Ground-space overlaps and the gap of a 4-state chain with a matrix-product ground state

On an infinite chain with the states |0⟩, |1⟩, |2⟩, |3⟩, Ω has amplitudes ⋯A(s₁)A(s₂)⋯, where
A(0) = [[1,−1], [−1,0]]
A(1) = [[1,1], [−1,1]]
A(2) = [[1,1], [1,0]]
A(3) = [[1,1], [1,1]]
In H = Σhᵢ, each h projects 2 adjacent sites on the kernel of their density matrix in Ω. Bound the bulk gap Δ.

All bounds are rounded outwards (lower ones down, upper ones up). Percentages come from the printed bounds.

The entries of A(s₁)A(s₂) give the 2-site states that occur in Ω:
(1,1): 2|00⟩ + 2|01⟩ + 2|12⟩ + 2|13⟩ + 2|22⟩ + 2|23⟩ + 2|32⟩ + 2|33⟩
(1,2): −|00⟩ + |02⟩ − |10⟩ + 2|11⟩ + |12⟩ + 2|13⟩ − |20⟩ + 2|21⟩ + |22⟩ + 2|23⟩ − |30⟩ + 2|31⟩ + |32⟩ + 2|33⟩
(2,1): −|00⟩ − |01⟩ − |02⟩ − |03⟩ − 2|10⟩ − 2|11⟩ + |20⟩ + |21⟩ + |22⟩ + |23⟩ + 2|32⟩ + 2|33⟩
(2,2): |00⟩ − |01⟩ − |02⟩ − |03⟩ + |10⟩ − |12⟩ − |20⟩ + |21⟩ + |22⟩ + |23⟩ − |30⟩ + 2|31⟩ + |32⟩ + 2|33⟩
They span 4 of 16 dimensions. Products of length 1 span all 2×2 matrices and 2 sites have exactly 4 zero-energy states. So on any longer stretch those differ only by their end indices, and Ω is the infinite chain's only one.

Lower bounds. Let εₘ be the least nonzero level of m consecutive terms with open ends. Terms more than 1 apart commute, so their products are ≥ 0, and ‖h‖ ≤ 1. Squaring the block and adding its translates, as Knabe did, then gives Δ ≥ (mεₘ − 1)/(m − 1), which no length below makes positive. Gosset and Mozgunov's weights j(m + 1 − j) on the terms give (25/21)(ε₄ − 1/5) at m = 4. A semidefinite program also finds a γ for which H² − γH splits into positive m-term pieces and positive distant products, so Δ ≥ γ.
m | largest matrix | εₘ ≥ | Gosset–Mozgunov | unknowns in the program | γ | seconds
2 | 64 | 0.2459 | none | 78 | 0.175 | 0.07
3 | 256 | 0.2144 | none | 1830 | 0.2196 | 5
4 | 1024 | 0.2017 | 0.00202 | – | not run | 1

The transfer map E(X) = ΣA(s)XA(s)ᵀ is [[4,2,2,4], [0,2,2,2], [0,2,2,2], [4,0,0,2]] on X₁₁,X₁₂,X₂₁,X₂₂. From x²(x − 2)(x − 8) = 0 its top eigenvalue is λ = 8, with left eigenvector L = [[2,1], [1,2]] and right R = [[3,1], [1,2]]. The next in modulus is 2, so the correlation length is 0.721.

Inner products of n-site ground states are entries of Eⁿ:
E²: [[32,16,16,32], [8,8,8,12], [8,8,8,12], [24,8,8,20]]
E³: [[256,128,128,256], [80,48,48,88], [80,48,48,88], [176,80,80,168]]
E⁴: [[2048,1024,1024,2048], [672,352,352,688], [672,352,352,688], [1376,672,672,1360]]
E⁵: [[16384,8192,8192,16384], [5440,2752,2752,5472], [5440,2752,2752,5472], [10944,5440,5440,10912]]
They fix δ = ‖G_XY G_YZ − G_XYZ‖, where G projects on the zero-energy states of adjacent stretches X, Y, Z. Following Fannes, Nachtergaele and Werner, cover the chain by blocks XY of m terms, s = |X| = |Z| sites apart. Each is at least εₘ(1 − G), and those projectors add up to an operator with gap at least 1 − 2δ. Averaging over the s placements gives Δ ≥ (s/m)εₘ(1 − 2δ):
2+1+2 sites: δ ≤ 0.687, no bound
2+2+2 sites: δ ≤ 0.19, Δ ≥ (2/3)·0.2144·0.62 ≥ 0.0886
3+2+3 sites: δ ≤ 0.167, Δ ≥ (3/4)·0.2017·0.666 ≥ 0.100
Nachtergaele's martingale method instead sorts an excitation by the leftmost site Z at which it leaves the ground space. If YZ has n sites and m terms, X is infinite and δ√n < 1, then Δ ≥ εₘ(1 − δ√n)²/m:
∞+2+1 sites: δ ≤ 0.177, δ√3 ≤ 0.307, Δ ≥ 0.2459·0.693²/2 ≥ 0.0590
∞+3+1 sites: δ ≤ 0.0467, δ√4 ≤ 0.094, Δ ≥ 0.2144·0.906²/3 ≥ 0.0586
∞+4+1 sites: δ ≤ 0.0119, δ√5 ≤ 0.027, Δ ≥ 0.2017·0.973²/4 ≥ 0.0477

One site has density matrix [[8,−1,−6,−9], [−1,18,13,18], [−6,13,28,33], [−9,18,33,42]]/96. A single mode Σₓe^(ikx)(Oₓ − ⟨O⟩)Ω is orthogonal to Ω, so Δ is at most its energy f/S, where f and S are the Fourier sums over all x of ⟨O₀†HOₓ⟩ and of the connected Cₓ = ⟨O₀†Oₓ⟩. Cₓ and S come from unrounded values. The 9 best distinct bounds from the |s⟩⟨t|, with k the best multiple of π/2 or π/3 for each O:
O | ⟨O⟩ | C₀, C₁, C₂ | f | k | S | Δ ≤
|0⟩⟨0| | 1/12 | 11/144, 1/72, 11/2304 | 0.09900 + 0.01451 cos k | 0 | 101/864 | 0.972
|0⟩⟨1| | −1/96 | 0.187, −13/9216, −7/2304 | 0.246 − 0.0201 cos k | π/3 | 0.191 | 1.24
|0⟩⟨2| | −1/16 | 221/768, −7/768, 0 | 0.426 − 0.0153 cos k | π | 235/768 | 1.45
|1⟩⟨0| | −1/96 | 767/9216, −13/9216, −7/2304 | 649/7328 − 0.0119 cos k | π/3 | 0.0865 | 0.956
|1⟩⟨1| | 3/16 | 39/256, 5/768, 5/512 | 0.194 + 0.00726 cos k | 0 | 49/256 | 1.06
|1⟩⟨2| | 13/96 | 0.273, 35/9216, −5/1152 | 467/1832 − 0.005453 cos k | π/3 | 0.2838 | 0.889
|1⟩⟨3| | 3/16 | 103/256, 3/256, 0 | 254/687 + 0.0305 cos k | π | 97/256 | 0.896
|3⟩⟨2| | 11/32 | 533/3072, 11/1024, 1/128 | 0.283 − (67/58624) cos k | 0 | 221/1024 | 1.31
|3⟩⟨3| | 7/16 | 63/256, 7/256, 7/512 | 745/1832 + 0.0181 cos k | 0 | 259/768 | 1.26
Optimizing a plane wave of one tensor that replaces the A's on 1, 2, 3, 4 sites (12, 48, 192, 768 parameters, 5 s) gives Δ ≤ 0.233, 0.230, 0.230, 0.2296 at k = 0.

So 0.2196 ≤ Δ ≤ 0.2296, a width of 4.4% of the upper bound. Overlapping blocks reach 44% of the upper bound, and the martingale method 26%.